The order of the levels of a power-law potential

In the continuum in three dimensions, H = −∇² + V(r) (ħ = 1, mass ½), with V(r) = r^(5/2). A level's label starts with its number of radial nodes plus one. In what order do the lowest levels come, and how short a proof does each step have?

Bounds are rounded outwards (lower ones down, upper ones up), and each staircase's heights away from the curve that it bounds, sometimes with an extra margin. Gaps between levels come from the printed numbers.

At a fixed energy ε, the reduced radial function obeys w″ = Qw, with Q = ℓ(ℓ + 1)/r² + (V − ε). By Sturm's theorem its zeros count the sector's levels below ε, and raising Q can only remove zeros. So a staircase above Q can prove that one level is below ε, and a staircase below Q that the next is above. The table lists consecutive levels from a validated integration, with the running number of states, not counting spin. It then gives the uncertified kinetic energy, the gap to the next level, between the middles of their intervals and relative to the lower one's kinetic energy, a separating ε, and the fewest steps found for the two staircases, with at most 60 each and round radii.

level | E between | states | ⟨T⟩ | gap | ε | steps
1s | 3.242 and 3.243 | 1 | 1.80 | 133% | 4.4 | 4 + 3
1p | 5.638 and 5.639 | 4 | 3.13 | 80% | 7 | 8 + 4
1d | 8.141 and 8.142 | 9 | 4.52 | 3.8% | – | none found
2s | 8.313 and 8.314 | 10 | 4.62 | 52% | 9.5 | 7 + 4
1f | 10.723 and 10.724 | 17 | 5.96 | 3.6% | – | none found
2p | 10.937 and 10.938 | 20 | 6.08 | 40% | 12.2 | 13 + 4
1g | 13.368 and 13.369 | 29 | 7.43 | 3.2% | – | none found
2d | 13.609 and 13.610 | 34 | 7.56 | 1.7% | – | none found
3s | 13.734 and 13.735 | 35 | 7.63 | – | – | –

Three of these pairs of staircases are written out below. On a step of height ±k², let a be k times its length. Then y = w′/w becomes k(y + k tanh a)/(k + y tanh a) for +k², and k(y − k tan a)/(k + y tan a) for −k². w starts at zero, and the last step adds a zero if it's entered with y < −k. A wall is an infinitely high step, which starts w at zero or ends the count. Each row gives the radius where a step ends, its height (proved in interval arithmetic), a, the new y and the zeros so far. The proof itself uses unrounded a and y.

For 1p < 7, Q = 2/r² − 7 + r^(5/2), and a staircase above Q must give at least one zero:
r | height | a | y | zeros
0.3 | wall | – | ∞ | 0
0.56 | 15.28 | 1.016 | 5.087 | 0
0.81 | −0.38 | 0.1541 | 2.187 | 0
1.5 | −3.35 | 1.263 | −0.7499 | 0
1.75 | −2.29 | 0.3783 | −1.683 | 0
2.1 | −0.15 | 0.1356 | −4.261 | 0
2.9 | 7.56 | 2.200 | 3.082 | 1
∞ | wall | – | – | 1

For 1d > 7, Q = 6/r² − 7 + r^(5/2), and a staircase below Q must give no zeros:
r | height | a | y | zeros
0.8 | 2.94 | 1.372 | 1.950 | 0
2.05 | −1.63 | 1.596 | −0.8822 | 0
2.6 | 0.44 | 0.3648 | −1.215 | 0
∞ | 4.78 | – | k ≈ 2.186 | 0

For 2s < 9.5, Q = r^(5/2) − 9.5, and a staircase above Q must give at least two zeros:
r | height | a | y | zeros
0.84 | −8.85 | 2.499 | −3.973 | 0
1.65 | −6 | 1.984 | 0.3431 | 1
1.9 | −4.52 | 0.5315 | −0.8283 | 1
2.15 | −2.72 | 0.4123 | −1.986 | 1
2.45 | −0.1 | 0.09487 | −5.009 | 1
3.2 | 8.82 | 2.227 | 3.253 | 2
∞ | wall | – | – | 2

For 1f > 9.5, Q = 12/r² − 9.5 + r^(5/2), and a staircase below Q must give no zeros:
r | height | a | y | zeros
1 | 3.49 | 1.868 | 1.959 | 0
2.35 | −1.6 | 1.708 | −1.087 | 0
3.3 | 1.13 | 1.010 | −1.262 | 0
∞ | 11.38 | – | k ≈ 3.373 | 0

For 2p < 12.2, Q = 2/r² − 12.2 + r^(5/2), and a staircase above Q must give at least two zeros:
r | height | a | y | zeros
0.19 | wall | – | ∞ | 0
0.35 | 43.22 | 1.052 | 8.401 | 0
0.5 | 4.2 | 0.3074 | 4.056 | 0
0.66 | −4.02 | 0.3208 | 2.027 | 0
0.85 | −7.25 | 0.5116 | 0.3623 | 0
1.4 | −8.76 | 1.628 | −45.65 | 0
1.95 | −6.36 | 1.387 | 0.6143 | 1
2.15 | −4.98 | 0.4463 | −0.4008 | 1
2.35 | −3.37 | 0.3672 | −1.208 | 1
2.55 | −1.5 | 0.2449 | −2.010 | 1
2.85 | 1.76 | 0.3980 | −3.533 | 1
3.5 | 10.89 | 2.145 | 7.740 | 2
∞ | wall | – | – | 2

For 1g > 12.2, Q = 20/r² − 12.2 + r^(5/2), and a staircase below Q must give no zeros:
r | height | a | y | zeros
1.2 | 3.26 | 2.167 | 1.854 | 0
2.4 | −1.71 | 1.569 | −0.9194 | 0
2.8 | 0.19 | 0.1744 | −1.328 | 0
∞ | 3.46 | – | k ≈ 1.860 | 0